NH⁷⁺ at a bond length of 0.8: finding a lower bound with a short, complete proof

An electron moves around two fixed nuclei on the z axis: A, of charge 7, at z = −0.4, and B, of charge 1, at z = 0.4. Its distances are a from A and b from B. E is the ground-state energy. In atomic units, without the constant Coulomb energy between A and B,
  H = −∇²/2 + V, with V = −7/a − 1/b.
A large variational calculation gives E ≈ −25.7525 (computed), and the continuum starts at 0. The task is to prove a lower bound without a basis set, and to find an upper bound.

Use the prolate spheroidal coordinates λ = 5(a + b)/4 and μ = 5(a − b)/4, and let p = λ² − μ², so that λ ≥ 1, −1 ≤ μ ≤ 1 and V = 15μ/p − 20λ/p. The lowest state is unique and has no nodes, so it is a function of λ and μ. With Δ = ∇²,
  |∇λ|² = 25(λ² − 1)/(4p), |∇μ|² = 25(1 − μ²)/(4p), ∇λ·∇μ = 0, Δλ = 25λ/(2p), Δμ = −25μ/(2p).

The local energy of φ = exp(−S) is
  W = Hφ/φ = V + ΔS/2 − |∇S|²/2.
For any state ψ of this form, integration by parts gives ⟨ψ|H − W|ψ⟩ = ∫|∇ψ − ψ∇φ/φ|²/2 ≥ 0, so E ≥ inf W (Barta's inequality). Here S must be finite inside the region. It may have cusps, but no kink across a surface, which would add a delta function to W. To be checked by hand, the proof must be short, so allow at most 15 terms in the numerator of W minus a constant, as one fraction in λ and μ. Limits are for ε → 0⁺. Proved bounds are rounded outwards, the window comes from the printed bounds, and its percentage is rounded up.

A beam search adds simple terms to S one at a time, within that limit, with constants sized from the variational calculation. At each step it keeps up to three forms of S, judged by their gap to the computed E and the length of the numerator, and in all it tries about 50. The steps below retrace the start of the winning form, and show in hindsight that all but the last fall short of the final bound. Each new term is compared with others that are picked afterwards, from those that do clearly worse, or from the best few of those that are too long for the search.

Start with S = αλ + βμ, for which
  W = −25α²(λ² − 1)/(8p) − 25β²(1 − μ²)/(8p) + 5(5α − 16)λ/(4p) + 5(12 − 5β)μ/(4p).
A search over simple configurations finds a few that bound inf W from above.
  At λ = 1.2, μ = 1 (on the axis, 0.080 from B), W is W₁ = −25α²/8 + 375α/22 − 625β/44 − 225/11.
  At λ = 1.2, μ = −1 (on the axis, 0.080 from A), W is W₂ = −25α²/8 + 375α/22 + 625β/44 − 975/11.
So inf W ≤ W₁/2 + W₂/2 = −25α²/8 + 375α/22 − 600/11 = −7575/242 − 25(11α − 30)²/968. Whatever the coefficients, that is at most −31.3.

Some candidates for a term γf, with all the coefficients optimized (computed):
  f | terms in the numerator | best γ | inf W
  μ² | 7 | −0.19 | −26.2
  μ²/(3 + λ) | 24 | −0.83 | −26.3
  μ⁴ | 10 | −0.098 | −26.9
  ln(0.5 + λ) | 11 | no gain (meaning under about 1% of what is left to gain)
  ln(2 − μ²) | 13 | 0.21 | −26.6
  λμ² | 11 | −0.25 | −27.8
Another candidate within the limit, ln(1 + μ²), does better at this step. But the winning form has f = μ², for which Δf = 25(1 − 3μ²)/(2p), so that S = αλ + βμ + γμ² and
  W = 25γ(1 − μ²)/(4p) − 25α²(λ² − 1)/(8p) + 5(5α − 16)λ/(4p) + 5(12 − 5β)μ/(4p) − 25γμ²/(2p) − 25(1 − μ²)(β + 2γμ)²/(8p).
A search over simple configurations finds a few that bound inf W from above.
  At λ = 1 + ε, μ = −1 (at A), εW tends to C₁ = 25α/8 + 25β/8 − 25γ/4 − 35/2, which must not be negative.
  At λ = 1.1, μ = −0.75 (0.14 from A), W is W₁ = −75α²/74 − 625β²/296 + 1875βγ/296 − 5625γ²/1184 + 2750α/259 + 1875β/259 − 6875γ/1036 − 1900/37.
  At λ = 1.6, μ = −1 (on the axis, 0.24 from A), W is W₂ = −25α²/8 + 250α/39 + 625β/156 − 625γ/78 − 1175/39.
  At λ = 1.1, μ = 1 (on the axis, 0.040 from B), W is W₃ = −25α²/8 + 1375α/42 − 625β/21 − 1250γ/21 − 100/3.
So inf W ≤ 3W₁/5 + 39W₂/100 + W₃/100 + 101C₁/222 = −275α²/148 − 375β²/296 + 1125βγ/296 − 3375γ²/1184 + 132025α/12432 + 10925β/1554 − 10925γ/1036 − 5645/111, which is concave. Whatever the coefficients, that is at most −25.92.

Some candidates for a term δf, with all the coefficients optimized (computed):
  f | terms in the numerator | best δ | inf W
  μ³ | 9 | −0.060 | −25.86
  1/(1.5 + μ) | 19 | 0.036 | −26.03
  1/λ² | 12 | 0.0058 | −26.20
  μ⁴ | 10 | 0.046 | −25.99
Another candidate within the limit, ln(0.3 + μ²), does better at this step. But the winning form has f = μ³, for which Δf = 75(μ − 2μ³)/(2p), so that S = αλ + βμ + γμ² + δμ³.
The winning form has two more terms, μ⁴ and ln(λ), which raise inf W to about −25.767 (computed). But no short proof is found beyond this step, so stop here.
This step's optimum has α ≈ 2.82, β ≈ 2.58, γ ≈ −0.192 and δ ≈ −0.0604. To leave room to round the coefficients, aim for E ≥ −25.87. The best bound proved along the way is E ≥ −25.78, with S = 1423λ/500 + 332μ/125 − 3μ²/20 − 11μ³/125 − 3μ⁴/125 − 4 ln(λ)/125, but its proof is not short enough to check by hand.

Round the coefficients to fractions one at a time, optimizing the rest again. Repeat with larger denominators, and keep the shortest proof found. With S = 2.82λ + 2.575μ − 0.195μ² − 0.06μ³,
  p(V + 25.87) = 25.87λ² − 20λ + 15μ − 25.87μ²
  pΔS/2 = 17.625λ − 1.21875 − 17.21875μ + 3.65625μ² + 2.25μ³
  p|∇S|²/2 = 24.85125(λ² − 1) + 3.125(1 − μ²)(2.575 − 0.39μ − 0.18μ²)²
The variables separate, as p(W + 25.87) = F + G with
  F = 24.85125 − 2.375λ + 1.01875λ²
  G = −1.21875 − 2.21875μ − 22.21375μ² + 2.25μ³ − 3.125(1 − μ²)(2.575 − 0.39μ − 0.18μ²)²
Numerically, F is lowest near λ = 1.17, at 23.4670, and G near μ = −1.00, at −23.4638. As p > 0, it is enough to prove F ≥ 23.465 and G ≥ −23.465.
Clearing the denominators of F,
  N = 800(F − 23.465) = 1109 − 1900λ + 815λ²
Put λ = 1 + w, with w ≥ 0. Then
  N = 24 − 270w + 815w²
Rounding each coefficient down gives N ≥ 6Q, where
  Q = 4 − 45w + 135w²
    Its terms come closest to cancelling near w = 0.17, so try simple squares, including some that are small there, and choose among them by linear programming:
    = 15(1 − 6w)²/4 + 1/4
Clearing the denominators of G,
  M = 12800(23.465 + G) = 19527 + 51940μ + 11885μ² − 57156μ³ − 32292μ⁴ + 5616μ⁵ + 1296μ⁶
Put μ = 2v − 1, with 0 ≤ v ≤ 1. Then
  M = 16 + 12348v − 188476v² + 818016v³ − 654912v⁴ − 69120v⁵ + 82944v⁶ = 10(1 + 1060v)(1 − 7v)²(1 − v) + 1900v(1 − 8v + 7v²)² + (1 + 200v² + 2800v³ + 82510v⁴)(1 − v)² + 5 + 93v² + 106v³ + 178v⁴ + 434v⁶
In the final forms, every term is a product of squares and of factors that are nonnegative in the allowed ranges, so W ≥ −25.87 everywhere, and E ≥ −25.87.

For an upper bound, try ψ = P exp(−S), with S = αλ and P a polynomial. With the parameters optimized (computed), a constant polynomial gives −13.347. Add up to three more terms, one at a time, for as long as each closes at least 5% of the gap to the computed E and leaves the working short.
For the first of them, 10 candidates are tried. The best, and a few of those that do clearly worse, would give:
  μ²: −14.120
  λ: −13.348
  μ: −19.919
Keep μ.
The other nine are tried for the next term, and are listed in the same way:
  λμ: −19.919
  μ⁴: −23.621
  λ³: −19.919
  μ²: −24.018
  λ²μ²: −23.229
Keep μ².
The other eight are tried for the next term, and are listed in the same way:
  μ⁴: −24.106
  μ³: −25.446
  λ³: −24.018
  λμ: −24.018
Keep μ³.

Take S = 11λ/4 and P = 2 − 6μ + 14μ² − 11μ³. By the variational principle E ≤ ⟨WP² + |∇P|²/2⟩/⟨P²⟩, where ⟨X⟩ is the mean of X with weight exp(−2S). Here
  W = V + ΔS/2 − |∇S|²/2 = 5(605 − 72λ + 384μ − 605λ²)/(128p)
  P² = 4 − 24μ + 92μ² − 212μ³ + 328μ⁴ − 308μ⁵ + 121μ⁶
  |∇P|²/2 = 25(36 − 336μ + 1144μ² − 1512μ³ − 91μ⁴ + 1848μ⁵ − 1089μ⁶)/(8p)
The volume element is proportional to λ² − μ², with μ from −1 to 1 and λ from 1 to ∞. Every integrand is then a polynomial times exp(−kλ), and the integrals Aₙ of λⁿ exp(−kλ) obey Aₙ = A₀ + nAₙ₋₁/k.
With the exact means, ⟨P²⟩ ≈ 80.2940 and ⟨WP² + |∇P|²/2⟩ ≈ −2042.55, which proves E ≤ −25.438.

Together, −25.87 ≤ E ≤ −25.438, a window of 0.432. The continuum starts at 0, so the state is bound, and the window is at most 1.7% of its binding energy.